Ising model on the checkerboard lattice, with J₁, J₂, J₃, J₄ and h

The infinite checkerboard lattice consists of the integer points (x, y) with x + y odd, with metric R² = x² + y². Only symmetries that also keep the grid of points with x and y both even count. Each site has a spin σ = ±1, and H = Σ J σᵢσⱼ − Σ h σᵢ, counting each pair once, with couplings labelled by symmetry class.

class | R² | example | pairs per site
1 | 2 | (1,0) to (0,1) | 2
2 | 4 | (−1,0) to (1,0) | 1
3 | 8 | (−1,0) to (1,2) | 2
4 | 10 | (3,0) to (0,1) | 4

Bound the ground-state energy per site, E₀, for (J₁, J₂, J₃, J₄, h) = (−20, −10, 10, 3, 4), (12, 4, 4, −3, 54), (−4, 2, −1, 1, 1), (3, 1, 1, −1, 2), (6, 5, −3, 1, 23), (3, 1, 1, −1, 5), (6, −3, 2, 1, 38), (−12, 8, 9, 6, 65) and (−20, −3, 7, 7, 32).

With spatial averages M = ⟨σ⟩ and C = ⟨σᵢσⱼ⟩, the energy per site is E = 2J₁C₁ + J₂C₂ + 2J₃C₃ + 4J₄C₄ − hM. An inequality that holds in every state of a small cluster can be averaged over all the cluster's symmetry images. That makes it a linear constraint on these moments in any configuration, periodic or not. Below, a, b, c, … are the values on a cluster's sites, in order, and brackets give the classes of their pairs. Each step adds a constraint that the last optimum violates, and minimizes E again. The steps were picked from a wider search, with the final certificate known.

For (−20, −10, 10, 3, 4), E = −4M − 40C₁ − 10C₂ + 20C₃ + 12C₄. Term by term, E ≥ −86 at the moments (M, C₁, C₂, C₃, C₄) = (1, 1, 1, −1, −1).
On the pair a (−1,0), b (1,2) [in class 3], L₁ = ⟨(1−a)(1−b)⟩ = 1 − 2M + C₃ ≥ 0. It was −2 at the last optimum; now linear programming gives E ≥ −82 at (0, 1, 1, −1, −1).
On the straight row a (0,−1), b (1,0), c (2,1) [ab, bc in class 1; ac in 3], ⟨(a−b+c)²⟩ = 3 − 4C₁ + 2C₃ ≥ 1, as the sum is odd, so L₂ = 1 − 2C₁ + C₃ ≥ 0. It was −2; now E ≥ −46 at (1, 1, 1, 1, −1).
On (3,0), (0,1) [in class 4], L₃ = ⟨(1−a)(1−b)⟩ = 1 − 2M + C₄ ≥ 0. It was −2; now E ≥ −42 at (0, 1, 1, 1, −1).
On (1,0), (3,0), (0,1) [ac in 1; ab in 2; bc in 4], (b+c−a)² ≥ 1 gives L₄ = 1 − C₁ − C₂ + C₄ ≥ 0. It was −2; now E ≥ −32 at (0, 0, 0, −1, −1).
On (0,−1), (3,0), (1,2) [bc in 3; ab, ac in 4], (a+b+c)² ≥ 1 gives L₅ = 1 + C₃ + 2C₄ ≥ 0. It was −2; now E ≥ −30 at (0, 0, 1, −1, 0).
The certificate is E + 30 = 2L₁ + 15L₂ + 10L₄ + L₅ + 2(1 + C₃), in which no term is negative. From above, a search of periodic cells suggests σ = −1 only at (1,0), (3,0), (0,1), (0,3), with periods (4,0), (0,4) (8-site 2×2 cell). Per cell 8 of 16, 0 of 8, 16 of 16 and 16 of 32 pairs are antiparallel, which matches the optimum, so E₀ = −30.
Relative to the ordering energy (a uniformly random configuration’s energy minus this one’s), 30, the gap went 187%, 173%, 53%, 40%, 6.7%, 0, and dropping one constraint reopens it to 6.7% (L₁), 100% (L₂), 40% (L₄) or 6.7% (L₅). For general couplings the multipliers are h/2 on L₁, (J₂ − 2J₁)/2 on L₂, −J₂ on L₄, (J₂ + 4J₄)/2 on L₅ and (2J₁ − 2J₂ + 4J₃ − 4J₄ − h)/2 on (1 + C₃). Varying J₂ alone, the proof holds for −12 ≤ J₂ ≤ −8.

For (12, 4, 4, −3, 54), E = −54M + 24C₁ + 4C₂ + 8C₃ − 12C₄. With L₁ to L₅, E ≥ −86 at (1, −1, −1, 1, 1).
On (1,0), (0,1) [in class 1], L₆ = ⟨(1−a)(1−b)⟩ = 1 − 2M + C₁ ≥ 0. It was −2; now E ≥ −48 at (0, −1, −1, −1, 1).
On the sites of L₅, (b+c−a)² ≥ 1 gives L₇ = 1 + C₃ − 2C₄ ≥ 0. It was −2; now E ≥ −38 at (1, 1, −1, 1, 1).
On (−1,0), (1,0) [in class 2], L₈ = ⟨(1−a)(1−b)⟩ = 1 − 2M + C₂ ≥ 0. It was −2; now E ≥ −36 at (0, −1, −1, −1, 0).
On (−1,0), (1,0), (0,1) [ac, bc in 1; ab in 2], (a+b+c)² ≥ 1 gives L₉ = 1 + 2C₁ + C₂ ≥ 0. It was −2; now E ≥ −34 at (1/3, −1/3, −1/3, −1/3, 1/3).
On the square a (0,−1), b (−1,0), c (1,0), d (0,1) [ab, ac, bd, cd in 1; ad, bc in 2], ⟨(a+b+c+d−1)²⟩ = 5 − 8M + 8C₁ + 4C₂ ≥ 1, so L₁₀ = 1 − 2M + 2C₁ + C₂ ≥ 0. It was −2/3; now E ≥ −33 at (1/2, 0, 0, 0, 1/2).
The certificate is E + 33 = 2L₁ + 21L₆ + 6L₇ + (5/2)L₈ + (3/2)L₁₀. Take σ = −1 only at (3,0), (−2,1), (0,1), (3,2), with periods (4,4), (4,−4) (16-site 2√2×2√2 cell). Per cell 16 of 32, 8 of 16, 16 of 32 and 16 of 64 pairs are antiparallel, which matches the optimum, so E₀ = −33.
Relative to the ordering energy, 33, the gap went 161%, 45%, 15%, 9.1%, 3.0%, 0, and dropping one constraint reopens it to 6.1% (L₁), 64% (L₆), 21% (L₇), 15% (L₈) or 3.0% (L₁₀). The simpler choice of σ = −1 only where 2x − y ≡ 0 mod 5 (10-site √5×√5 cell) has moments (3/5, 1/5, 1/5, 1/5, 3/5), so the certificate's nonzero term is L₁₀ = 2/5, and it lies (3/2)·(2/5) = 3/5 above the lower bound.

For (−4, 2, −1, 1, 1), E = −M − 8C₁ + 2C₂ − 2C₃ + 4C₄. With L₁ to L₁₀, E ≥ −16 at (0, 1, −1, 1, −1).
On the sites of L₉, (a+b−c)² ≥ 1 gives L₁₁ = 1 − 2C₁ + C₂ ≥ 0. It was −2; now E ≥ −28/3 at (0, 1/3, −1/3, 1, −1).
On (−2,−1), (1,0), (0,1) [bc in 1; ac in 3; ab in 4], (a+b−c)² ≥ 1 gives L₁₂ = 1 − C₁ − C₃ + C₄ ≥ 0. It was −4/3; now E ≥ −25/4 at (1/4, 1/2, 0, 0, −1/2).
On a (0,−1), b (1,0), c (3,0), d (0,1) [ab, bd in 1; ad, bc in 2; ac, cd in 4], ⟨(a−b+c+d−1)²⟩ = 5 − 4M − 4C₁ + 4C₄ ≥ 1, so L₁₃ = 1 − M − C₁ + C₄ ≥ 0. It was −1/4; now E ≥ −6 at (0, 1/2, 0, 0, −1/2).
The certificate is E + 6 = (1/4)L₄ + (1/4)L₅ + (9/4)L₁₁ + (9/4)L₁₂ + L₁₃. Take σ = −1 only where x − y ≡ 1, 3 mod 8 (8-site cell). Per cell 4 of 16, 4 of 8, 8 of 16 and 24 of 32 pairs are antiparallel, which matches the optimum, so E₀ = −6.
Relative to the ordering energy, 6, the gap went 167%, 56%, 4.2%, 0, and dropping one constraint reopens it to 5.6% (L₅), 33% (L₁₁), 50% (L₁₂) or 4.2% (L₁₃). Dropping just L₄ costs nothing. For general couplings the multipliers are (2J₃ − 3J₁ − 3J₂ − 2J₄ − h)/4 on L₄, (J₁ + J₂ + 2J₃ + 6J₄ − h)/4 on L₅, (J₂ + 2J₃ − 3J₁ − 2J₄ − h)/4 on L₁₁, (J₁ + J₂ − 6J₃ + 6J₄ − h)/4 on L₁₂ and h on L₁₃. Varying h alone, the proof holds for 0 ≤ h ≤ 2. Above 2 the structure is beaten by σ = +1 everywhere, with moments (1, 1, 1, 1, 1).

For (3, 1, 1, −1, 2), E = −2M + 6C₁ + C₂ + 2C₃ − 4C₄. With L₁ to L₁₃, E ≥ −7 at (0, −1, 1, −1, 0).
On the sites of L₂, (a+b+c)² ≥ 1 gives L₁₄ = 1 + 2C₁ + C₃ ≥ 0. It was −2, but (0, −1, 1, 1, 1) still reaches −7.
On the sites of L₄, (a−b+c)² ≥ 1 gives L₁₅ = 1 + C₁ − C₂ − C₄ ≥ 0. It was −2; now E ≥ −5 at (0, −1/2, 0, 0, 1/2).
The certificate is E + 5 = (3/2)L₇ + L₉ + L₁₀ + (1/2)L₁₄ + L₁₅. Take σ = −1 only where 3x + y ≡ 1, 3 mod 8 (8-site cell). Per cell 12 of 16, 4 of 8, 8 of 16 and 8 of 32 pairs are antiparallel, which matches the optimum, so E₀ = −5.
Relative to the ordering energy, 5, the gap went 40%, 40%, 0, and dropping one constraint reopens it to 40% (L₇), 40% (L₉), 10% (L₁₀), 13% (L₁₄) or 40% (L₁₅). As M = (1/2)L₉ − (1/2)L₁₀, any configuration within ε of E₀ has −(1/2)ε ≤ M ≤ (1/2)ε.

For (6, 5, −3, 1, 23), E = −23M + 12C₁ + 5C₂ − 6C₃ + 4C₄. With L₁ to L₁₅, E ≥ −35/2 at (1/2, 0, 0, 1, 0).
The certificate is E + 35/2 = 4L₃ + (5/2)L₆ + (1/4)L₈ + (19/4)L₁₀ + 6(1 − C₃). Take σ = −1 only at (1,0), with periods (2,2), (2,−2) (4-site √2×√2 cell). Per cell 4 of 8, 2 of 4, 0 of 8 and 8 of 16 pairs are antiparallel, which matches the optimum, so E₀ = −35/2.
Relative to the ordering energy, 35/2, dropping one constraint reopens the gap to 7.1% (L₆), 0.95% (L₈) or 18% (L₁₀). Dropping just L₃ costs nothing. As C₁ = −(1/2)L₈ + (1/2)L₁₀, any configuration within ε of E₀ has −2ε ≤ C₁ ≤ (2/19)ε.

For (3, 1, 1, −1, 5), E = −5M + 6C₁ + C₂ + 2C₃ − 4C₄. With L₁ to L₁₅, E ≥ −16/3 at (1/3, −1/3, 1/3, −1/3, 1/3).
The certificate is E + 16/3 = (1/3)L₁ + (17/12)L₇ + (13/6)L₁₀ + (1/4)L₁₄ + (7/6)L₁₅. Take σ = −1 only where y ≡ 0 mod 3 (6-site cell). Per cell 8 of 12, 2 of 6, 8 of 12 and 8 of 24 pairs are antiparallel, which matches the optimum, so E₀ = −16/3.
Relative to the ordering energy, 16/3, dropping one constraint reopens the gap to 43% (L₇), 17% (L₁₀), 6.3% (L₁₄) or 31% (L₁₅). Dropping just L₁ costs nothing. The simpler choice of σ = −1 only where y ≡ 1 mod 4 (4-site cell) has moments (1/2, 0, 0, 0, 0), so the certificate's nonzero terms are L₇ = 1, L₁₄ = 1 and L₁₅ = 1, and it lies (17/12)·1 + (1/4)·1 + (7/6)·1 = 17/6 above the lower bound.

For (6, −3, 2, 1, 38), E = −38M + 12C₁ − 3C₂ + 4C₃ + 4C₄. With L₁ to L₁₅, E ≥ −67/3 at (1/3, −1/3, 1, −1/3, −1/3).
On a (2,−1), b (−1,0), c (0,1), d (1,2) [bc, cd in 1; ac, bd in 3; ab, ad in 4], ⟨(a+b+c+d−1)²⟩ = 5 − 8M + 4C₁ + 4C₃ + 4C₄ ≥ 1, so L₁₆ = 1 − 2M + C₁ + C₃ + C₄ ≥ 0. It was −2/3; now E ≥ −22 at (1/2, 0, 1, 0, 0).
The certificate is E + 22 = (7/2)L₁ + (7/2)L₃ + (23/2)L₆ + (1/2)L₁₆ + 3(1 − C₂). Take σ = −1 only where y ≡ 0 mod 4 (4-site cell). Per cell 4 of 8, 0 of 4, 4 of 8 and 8 of 16 pairs are antiparallel, which matches the optimum, so E₀ = −22.
Relative to the ordering energy, 22, the gap went 1.5%, 0, and dropping one constraint reopens it to 11% (L₁), 0.91% (L₃), 18% (L₆) or 1.5% (L₁₆). For general couplings the multipliers are (4J₃ + h − 4J₁ − 8J₄)/4 on L₁, (8J₄ + h − 4J₁ − 4J₃)/4 on L₃, (4J₁ − 4J₃ − 8J₄ + h)/4 on L₆, (4J₁ + 4J₃ + 8J₄ − h)/4 on L₁₆ and −J₂ on (1 − C₂). Varying h alone, the proof holds for 24 ≤ h ≤ 40. Below 24 the structure is beaten by σ = −1 only where x ≡ 1 mod 2 (2-site cell), with moments (0, −1, 1, 1, −1). Above 40 it is beaten by σ = +1 everywhere, with moments (1, 1, 1, 1, 1).

For (−12, 8, 9, 6, 65), E = −65M − 24C₁ + 8C₂ + 18C₃ + 24C₄. With L₁ to L₁₆, E ≥ −139/3 at (1/3, 1/3, −1/3, −1/3, −1/3).
On a (−1,0), b (1,0), c (2,1), d (0,3) [bc in 1; ab in 2; cd in 3; ac, ad, bd in 4], ⟨(a+b+c+d−1)²⟩ = 5 − 8M + 2C₁ + 2C₂ + 2C₃ + 6C₄ ≥ 1, so L₁₇ = 2 − 4M + C₁ + C₂ + C₃ + 3C₄ ≥ 0. It was −2/3; now E ≥ −317/7 at (3/7, 3/7, −1/7, −1/7, −1/7).
On a (−2,−1), b (0,−1), c (2,−1), d (−1,0), e (1,0), f (−2,1), g (2,1), k (−1,2), l (1,2), m (0,3), add these lines, whose means follow the arrows:
  d + e − (a + c + f + g + k + l) − 2b → −6M
  −(bd + be + df + eg + km + lm) − 2(ad + ce) → −10C₁
  af + cg + kl − de → 2C₂
  bf + bg + fm + gm → 4C₃
  ae + ak + bk + bl + cd + cl → 6C₄
  ab + bc − (dk + el) → 0, in a further class 2′, with R² = 4
  fg − ac → 0, in a further class 5′, with R² = 16
Over 2¹⁰ states the least sum is −8, so L₁₈ = 4 − 3M − 5C₁ + C₂ + 2C₃ + 3C₄ ≥ 0. It was −2/7; now E ≥ −89/2 at (1/2, 1/2, 0, 0, 0).
The certificate is E + 89/2 = (59/8)L₁ + (41/8)L₂ + (63/4)L₃ + (21/4)L₈ + (11/4)L₁₈. Take σ = −1 only at (1,0), (0,1), (2,1), (1,2), with periods (4,4), (4,−4) (16-site 2√2×2√2 cell). Per cell 8 of 32, 8 of 16, 16 of 32 and 32 of 64 pairs are antiparallel, which matches the optimum, so E₀ = −89/2.
Relative to the ordering energy, 89/2, the gap went 4.1%, 1.8%, 0, and dropping one constraint reopens it to 4.9% (L₁), 0.82% (L₃), 0.034% (L₈) or 1.8% (L₁₈). Dropping just L₂ costs nothing. As C₄ = (1/4)L₁ − (5/4)L₂ − (1/2)L₃ − (1/2)L₈ + (1/2)L₁₈, any configuration within ε of E₀ has −(10/41)ε ≤ C₄ ≤ (2/11)ε.

For (−20, −3, 7, 7, 32), E = −32M − 40C₁ − 3C₂ + 14C₃ + 28C₄. With L₁ to L₁₈, E ≥ −39 at (1/3, 1/3, 1/3, −1/3, −1/3).
On a (0,−1), b (2,−1), c (−1,0), d (1,0), e (3,0), f (0,1), g (2,1), k (−1,2), l (1,2), m (3,2), add:
  2d + f + g − 2(k + m) − 3(a + b + c + e) − 4l → −16M
  2(ac + be) − 2(ad + bd + fl + gl) − 3(cf + eg) − 4(fk + gm) → −18C₁
  kl + lm − 2(af + bg + cd + de) → −6C₂
  3(cl + el) → 6C₃
  3(al + bl + fm + gk) + 2(ae + ak + bc + bm) + cg + ef → 22C₄
  2(ab + ck + em) − 2dl − 4fg → 0, in class 2′
  2ce − 2km → 0, in a further class 5, with R² = 16
Over 2¹⁰ states the least sum is −20, so L₁₉ = 10 − 8M − 9C₁ − 3C₂ + 3C₃ + 11C₄ ≥ 0. It was −4/3; now E ≥ −639/17 at (7/17, 7/17, 3/17, −3/17, −3/17).
On the sites of L₁₉, add:
  2d − 3(k + m) − 6(a + b + c + e) − 8l → −36M
  2(ac + be) − (ad + bd + cf + eg) − 3(fk + gm) → −6C₁
  kl + lm − (af + bg + cd + de) → −2C₂
  3(cl + el) + ag + bf → 8C₃
  3(al + bl + fm + gk) + 2(ae + ak + bc + bm) + cg + ef → 22C₄
  2(ab + ck + em) − 2dl − 4fg → 0, in class 2′
  2ce − 2km → 0, in class 5
Over 2¹⁰ states the least sum is −22, so L₂₀ = 11 − 18M − 3C₁ − C₂ + 4C₃ + 11C₄ ≥ 0. It was −8/17; now E ≥ −75/2 at (1/2, 1/2, 1/2, 0, 0).
The certificate is E + 75/2 = (167/16)L₂ + (11/2)L₃ + (81/8)L₁₃ + (15/16)L₁₉ + (3/16)L₂₀. Take σ = −1 only at (0,−1), (−1,0), (1,0), (0,1), with periods (4,4), (4,−4) (16-site 2√2×2√2 cell). Per cell 8 of 32, 4 of 16, 16 of 32 and 32 of 64 pairs are antiparallel, which matches the optimum, so E₀ = −75/2.
Relative to the ordering energy, 75/2, the gap went 4.0%, 0.24%, 0, and dropping one constraint reopens it to 8.0% (L₂), 4.0% (L₁₃), 0.67% (L₁₉) or 0.24% (L₂₀). Dropping just L₃ costs nothing. The simpler choice of σ = −1 only where x − y ≡ 1, 3 mod 8 (8-site cell) has moments (0, 1/2, 0, 0, −1/2), so the certificate's nonzero terms are L₃ = 1/2 and L₂₀ = 4, and it lies (11/2)·(1/2) + (3/16)·4 = 7/2 above the lower bound.

The searches whose results were kept took 2 s.